Random isotopes in a harmonic two-sublattice square lattice: the zero-point energy

Atoms of mass 1 (A) and 3 (B) on the infinite two-sublattice square lattice (A and B sites alternate as on a chessboard) have one displacement x each. An A site (1/2 of all) has 4 neighbours, and a B site has 4 neighbours. A bond costs ½K(x_i − x_j)², with K = 1. Independently, with probability 3/4, each atom has its mass multiplied by 4.
Bound the quantum ground-state energy per atom, e, with ħ = 1.

Bounds and ranges, including those in percent, are rounded outwards (lower ends down, upper ends up). Gaps and other percentages come from the printed bounds.

Let ξ = 1 or 1/4 be the factor on an atom's inverse mass, so that ξ_k = ⟨ξᵏ⟩ = 7/16, 19/64, 67/256, 259/1024. With D the force-constant matrix in mass-weighted coordinates, e = ½ tr √D per atom. This is 0.758128 to 0.758151 if every ξ = 1, and 0.379064 to 0.379076 if every ξ = 1/4. It is jointly concave in the ξ's and, as a trace norm, jointly convex in their square roots. By Jensen's inequality, the uniform crystal with ξ = 7/16 gives e ≤ 0.50147, and that with ξ = 25/64 = ⟨√ξ⟩² gives e ≥ 0.47383. The latter is also the energy of two pure domains, up to rounding.

At most μ₀ = 1 mode per atom can have ω > 0. The moments μ_k = tr Dᵏ per atom are sums over closed walks on the atoms. Staying has the weight 4/m on A and 4/m on B, and stepping along a bond −K/m. Using one atom j times brings a factor ξ_j:
μ₁ = (8/3)ξ₁ = 7/6
μ₂ = (80/9)ξ₂ + (4/3)ξ₁² = 1667/576
μ₃ = (896/27)ξ₃ + (32/3)ξ₁ξ₂ = 8701/864
μ₄ = (10496/81)ξ₄ + (1280/27)ξ₁ξ₃ + (44/3)ξ₂² + (8/3)ξ₁²ξ₂ + (8/9)ξ₁⁴ ≈ 39.67967

Now 2e sums ω over the modes, and μ_k sums ω²ᵏ. By Hölder's inequality, e ≤ ½√(μ₀μ₁) ≤ 0.5401 and e ≥ ½√(μ₁³/μ₂) ≥ 0.3703. Polynomials that are nonnegative for ω ≥ 0 and have no odd power beyond ω, summed over the modes, do better:
(ω − 1)²(ω − 2)²(ω² + 6ω + 11) = ω⁶ − 12ω⁴ + 75ω² − 108ω + 44 ≥ 0, so 216e ≤ 44μ₀ + 75μ₁ − 12μ₂ + μ₃, or e ≤ 0.4947.
ω(ω − 1)²(ω − 2)²(11ω³ + 66ω² + 139ω + 108) = 11ω⁸ − 114ω⁶ + 411ω⁴ − 740ω² + 432ω ≥ 0, so 864e ≥ 740μ₁ − 411μ₂ + 114μ₃ − 11μ₄, or e ≥ 0.4461.

Such polynomials with n double roots need the moments up to μ_2n, and the best roots are Gauss nodes. The moments are exact, from an expansion in the fluctuations of ξ with the listed number of terms.
n | μ_2n/μ_(2n−1) | terms | e ≥ | e ≤ | gap/upper bound | seconds from n − 1 to n
2 | 3.94 | 110 | 0.4463 | 0.4893 | 8.8% | 0.002
3 | 4.17 | 604 | 0.4613 | 0.4784 | 3.6% | 0.003
4 | 4.21 | 3062 | 0.4674 | 0.4770 | 2.0% | 0.009
5 | 4.22 | 14810 | 0.4718 | 0.4761 | 0.90% | 0.03
6 | 4.24 | 70116 | 0.4725 | 0.4757 | 0.67% | 0.1
8 | 4.26 | 1503882 | 0.47374 | 0.47518 | 0.30% | 4
The moments haven't caught up with the lower bound from uniform crystals, and 0.47383 ≤ e ≤ 0.47518.

The random mixture lies at most 0.29% above two pure domains. At other probabilities, with n = 7 or the domains for the lower bound:
probability | μ₁ | μ₂ | e ≥ | e ≤ | excess over domains
0.1 | 37/15 | 9.1964 | 0.72022 (domains) | 0.72106 | at most 0.12%
0.25 | 13/6 | 4427/576 | 0.66336 (domains) | 0.66483 | at most 0.23%
0.5 | 5/3 | 755/144 | 0.56868 | 0.57048 | 0.01% to 0.34%
0.9 | 13/15 | 5507/3600 | 0.41697 (domains) | 0.41790 | at most 0.23%